Bound states of a tree with eight attractive vertices and two leads

The wires are BC, DE, HJ, HK of length 1; CD, DG, EH, FI of length 2; AB, DF of length 3. Half-infinite leads start at H and J. A continuous ψ has the energy ∫ψ′² + Σαψ(vertex)², with α = −2 at B, C and J; α = −1 at A, E, F, G and H; α = 0 at D, I and K. Count the levels λ = −κ² below the continuum, and bound them.

Bounds on λ and κ are rounded outwards (lower ones down, upper ones up), and for the supersolution κ coth κℓ is rounded down and κ/sinh κℓ up. Percentages and factors come from the printed bounds, and are rounded up.

For given vertex values, named after the vertices, the least energy is approached with ψ linear on the wires and nearly constant on the leads:

−2A²/3 − 2B²/3 − C²/2 + 7D²/3 + E²/2 − F²/6 − G²/2 + 3H²/2 + I²/2 − J² + K² − 2AB/3 − 2BC − CD − 2DE − 2DF/3 − DG − EH − FI − 2HJ − 2HK
= −(2/3)(A + B/2)² − (1/2)(B + 2C)² + (3/2)(C − D/3)² − (1/2)(G + D)² + (1/2)(I − F)² − (2/3)(F + D/2)² + (17/6)(D − 6E/17)² + (5/34)(E − 17H/5)² − (J + H)² + (4/5)(H − 5K/4)² − (1/4)K².

With six negative squares, there are exactly six negative levels.

Cutting every wire at its midpoint lowers all levels, and forcing ψ = 0 at a vertex's neighbours raises the lowest. Either way, each attractive vertex is left at the centre of a star, whose κ solves one equation.

vertex | cut star | pinned star
A | κ[tanh(3κ/2)] = 1, κ ≤ 1.082 | κ[coth(3κ)] = 1, κ ≥ 0.994
B | κ[tanh(κ/2) + tanh(3κ/2)] = 2, κ ≤ 1.304 | κ[coth(κ) + coth(3κ)] = 2, κ ≥ 0.787
C | κ[tanh(κ/2) + tanh(κ)] = 2, κ ≤ 1.362 | κ[coth(κ) + coth(2κ)] = 2, κ ≥ 0.742
E | κ[tanh(κ/2) + tanh(κ)] = 1, κ ≤ 0.888 | unbound: Σ1/ℓ = 3/2 ≥ 1
F | κ[tanh(κ) + tanh(3κ/2)] = 1, κ ≤ 0.714 | κ[coth(2κ) + coth(3κ)] = 1, κ ≥ 0.323
G | κ[tanh(κ)] = 1, κ ≤ 1.2 | κ[coth(2κ)] = 1, κ ≥ 0.957
H | κ[1 + 2 tanh(κ/2) + tanh(κ)] = 1, κ ≤ 0.509 | unbound: Σ1/ℓ = 5/2 ≥ 1
J | κ[1 + tanh(κ/2)] = 2, κ ≤ 1.279 | κ[1 + coth(κ)] = 2, κ ≥ 0.796

So −1.86 ≤ λ₁ ≤ −0.988.

For given vertex values, the least energy plus κ²∫ψ² is a quadratic form. Its matrix Q has the diagonal α + κ×(leads) + Σκ coth κℓ and the off-diagonals −κ/sinh κℓ. At κ = 1.29, (κ coth κℓ, κ/sinh κℓ) is (1.501, 0.769) for ℓ = 1; (1.304, 0.197) for ℓ = 2; (1.291, 0.054) for ℓ = 3. Rounded down and applied to (4, 20, 20, 1, 1, 1, 1, 1, 1, 1, 1), Q gives

A: 0.291×4 − 0.054×20 = 0.084
B: 0.792×20 − 0.054×4 − 0.769×20 = 0.244
C: 0.805×20 − 0.769×20 − 0.197×1 = 0.523
D: 5.400×1 − 0.197×(20 + 1) − 0.769×1 − 0.054×1 = 0.44
E: 1.805×1 − 0.769×1 − 0.197×1 = 0.839
F: 1.595×1 − 0.054×1 − 0.197×1 = 1.344
G: 0.304×1 − 0.197×1 = 0.107
H: 4.596×1 − 0.197×1 − 0.769×(1 + 1) = 2.861
I: 1.304×1 − 0.197×1 = 1.107
J: 0.791×1 − 0.769×1 = 0.022
K: 1.501×1 − 0.769×1 = 0.732

Such a positive vector with no negative row (a supersolution) makes Q positive semidefinite, so λ₁ ≥ −1.6641. In general Q has one negative pivot for each level below −κ². Take the pivots from A to K.

At κ = 1.28 they are 0.281, 0.765, 0.012, 2.03, 1.50, 1.57, 0.272, 4.54, 1.27, 0.643, 1.34, and at 1.279 the negative one is E's −0.37, so −1.6384 ≤ λ₁ ≤ −1.6358.
At κ = 0.991 they are −0.0038, 3.02, 0.096, 3.56, 1.13, 1.02, 0.0035, 3.49, 0.952, 0.090, 0.617, and at 0.99 the negative ones are A's −0.0048 and G's −0.012, so −0.9821 ≤ λ₂ ≤ −0.9801.
At κ = 0.981 they are −0.014, 1.08, −0.354, 4.55, 1.16, 1.00, 0.00070, 3.30, 0.935, 0.061, 0.273, and at 0.98 the negative ones are A's −0.015, C's −0.39 and G's −0.00034, so −0.9624 ≤ λ₃ ≤ −0.9604.
At κ = 0.963 they are −0.031, 0.633, −0.874, 4.36, 1.13, 0.971, −0.017, 3.49, 0.920, 0.042, 0.015, and at 0.962 the negative ones are A's −0.032, C's −0.90, G's −0.018 and K's −0.041, so −0.9274 ≤ λ₄ ≤ −0.9254.
At κ = 0.545 they are −0.412, −0.196, 4.40, 3.01, 0.480, 0.246, −0.418, 2.09, 0.0026, −1.26, 0.841, and at 0.544 the negative ones are A's −0.41, B's −0.20, G's −0.42, I's −0.0032 and J's −0.41, so −0.2971 ≤ λ₅ ≤ −0.2959.
At κ = 0.0597 they are −0.663, −0.496, 1.52, 2.18, 0.045, −0.724, −0.781, 0.360, −0.234, 14.3, 0.00044, and at 0.0596 the negative ones are A's −0.66, B's −0.50, F's −0.72, G's −0.78, I's −0.23 and K's −2.1×10⁻⁵, so −0.003565 ≤ λ₆ ≤ −0.003552.

Against those upper bounds, κ² of the deepest cut stars overstates the binding energies by at most 14%, 74%, 71%, 56%, a factor of 4.0 and a factor of 222, and the supersolution, with κ set just above the numerical ground state's, overstates the first by at most 1.8%.

With R the inverse of the zero-energy form's matrix, changing one α by −1/Rᵥᵥ makes that form singular, and a level passes through zero.

vertex | α | Rᵥᵥ | the count becomes
A | −1 | −2 | 5 for α ≥ −1/2
B | −2 | −2 | 5 for α ≥ −3/2
C | −2 | 0 | 6 for every α
D | 0 | −6 | 5 for α ≥ 1/6 ≈ 0.167
E | −1 | −51 | 5 for α ≥ −50/51 ≈ −0.980
F | −1 | −3 | 5 for α ≥ −2/3
G | −1 | −8 | 5 for α ≥ −7/8 ≈ −0.875
H | −1 | −5 | 5 for α ≥ −4/5
I | 0 | −1 | 5 for α ≥ 1
J | −2 | −6 | 5 for α ≥ −11/6 ≈ −1.83
K | 0 | −4 | 5 for α ≥ 1/4